Electron capture from He⁺ (n = 3) into F⁸⁺ (n = 10)

An electron in ℝ³ has H = −½Δ − 9/r_A − 2/r_B in atomic units, with A and B fixed R apart. In ξ = (r_A+r_B)/R and η = (r_B−r_A)/R, the level 11nπ of FHe¹⁰⁺ has axial angular momentum m = 1, no node in ξ and 9 nodes in η, and 12oπ has one more in η (the names are those of the united atom). How close do their energies E come for 30 ≤ R ≤ 45?

Bounds are rounded outwards (lower ones down, upper ones up). Percentages and the tables' bounds on the gap come from the printed numbers.

A's n = 10 parabolic state with n₁ = 0, n₂ = 8 has E ≈ −0.4050 − 2/R − 80/(3R²) − 9500/(27R³), and B's n = 3 state with n₂ = 1 has E ≈ −2/9 − 9/R − 81/(4R²) + 81/(4R³). To order 1/R these uncertified curves meet at 7/(329/1800) = 38.3, and with all their terms at 35.7. Their combinations have 8 + 1 = 9 or 10 nodes in η.

With E = −2p²/R², 2r_Ar_B(H−E) is the sum of X = −∂(ξ²−1)∂ + 1/(ξ²−1) + p²(ξ²−1) − 11Rξ on ξ > 1 and Y = −∂(1−η²)∂ + 1/(1−η²) + p²(1−η²) − 7Rη on |η| < 1. Both levels use X's lowest eigenvalue α, with Y's tenth or eleventh β. Those never coincide, so 11nπ and 12oπ can't cross. As α + β grows with p and vanishes at a level, the level is above a trial energy exactly when α + β > 0 there. On Laguerre and Legendre series, X and Y are diagonal plus a sum of squares. Dropping the squares beyond a cut gives exact floors under α and β, and zeroing the coefficients beyond it gives ceilings.
At R = 35.4 and p = 17.65, 11nπ has α ≤ −342.2 and β ≤ 341.3, so α + β ≤ −0.9, and 12oπ has α ≥ −342.3 and β ≥ 343.1, so α + β ≥ 0.8. In Y, 311.5(1−η²) − 247.8η crests at η = −0.40 with the value 360.8, 19.6 above 11nπ's β ≈ 341.2, so the electron has to tunnel from B to A.

At 35.4, cuts at N Laguerre and L Legendre terms give:
N | L | 11nπ | 12oπ | apart by at least | time
2 | 16 | [−1.52, −0.46] | [−1.04, −0.42] | overlap | 10 ms
2 | 18 | [−0.998, −0.494] | [−0.840, −0.447] | overlap | 10 ms
3 | 20 | [−0.755, −0.496] | [−0.704, −0.466] | overlap | 10 ms
3 | 23 | [−0.514, −0.496] | [−0.497, −0.488] | overlap | 10 ms
3 | 26 | [−0.5014, −0.4987] | [−0.4960, −0.4943] | 0.0027 | 10 ms
4 | 29 | [−0.49916, −0.49912] | [−0.49465, −0.49461] | 0.00447 | 20 ms

From 30 to 45 the two trade places. The last column has each one's probability (uncertified) of being on B's side of the crest in Y's potential.
R | 11nπ | 12oπ | gap ≤ | on B
30 | [−0.554, −0.553] | [−0.525, −0.524] | 0.030 | 0.81, 0.21
33 | [−0.521, −0.520] | [−0.508, −0.507] | 0.014 | 0.80, 0.20
34.5 | [−0.5060, −0.5059] | [−0.5000, −0.4999] | 0.0061 | 0.64, 0.35
35.4 | [−0.499126, −0.499125] | [−0.494621, −0.494620] | 0.00451 | 0.31, 0.68
36 | [−0.4957, −0.4956] | [−0.4905, −0.4904] | 0.0053 | 0.12, 0.87
38 | [−0.488, −0.487] | [−0.476, −0.475] | 0.013 | 0.01, 0.99
45 | [−0.469, −0.468] | [−0.434, −0.433] | 0.036 | <0.01, >0.99

A table says nothing between its rows, but the product RE falls as R grows, by the virial theorem. So on a stretch [x, y] the gap is at least (y × 12oπ's floor at y − x × 11nπ's ceiling at x)/y. For instance,
on [42, 45], (42×0.475 − 45×0.434)/45 ≥ 0.00933;
on [40, 42], (40×0.48 − 42×0.45)/42 ≥ 0.00714;
on [38.6, 40], (38.6×0.485 − 40×0.462)/40 ≥ 0.00602;
on [35.45, 35.6], (35.45×0.4988 − 35.6×0.4933)/35.6 ≥ 0.00339;
on [35.3, 35.45], (35.3×0.4997 − 35.45×0.4943)/35.45 ≥ 0.00328;
on [35.14, 35.3], (35.14×0.5009 − 35.3×0.4953)/35.3 ≥ 0.00332;
on [30.5, 32.3], (30.5×0.547 − 32.3×0.512)/32.3 ≥ 0.00451;
on [30, 30.5], (30×0.553 − 30.5×0.522)/30.5 ≥ 0.0219.
21 stretches prove a gap of at least 0.00300, 37 stretches (0.9 s) prove 0.00410, and 93 stretches (2.2 s) prove 0.00445. So the least gap is in [0.00445, 0.00451], which fixes it to 1.3%; its top end is 2.0% of He⁺'s n = 3 binding energy.

The slopes of the two series differ by 7/R² − 12.8/R³ − 1116/R⁴ = 0.00459 at R = 35.4. With that, Landau–Zener theory (no bound) gives even odds of capture in one passage at the radial speed π(0.00451)²/(2 ln 2 × 0.00459) = 0.010.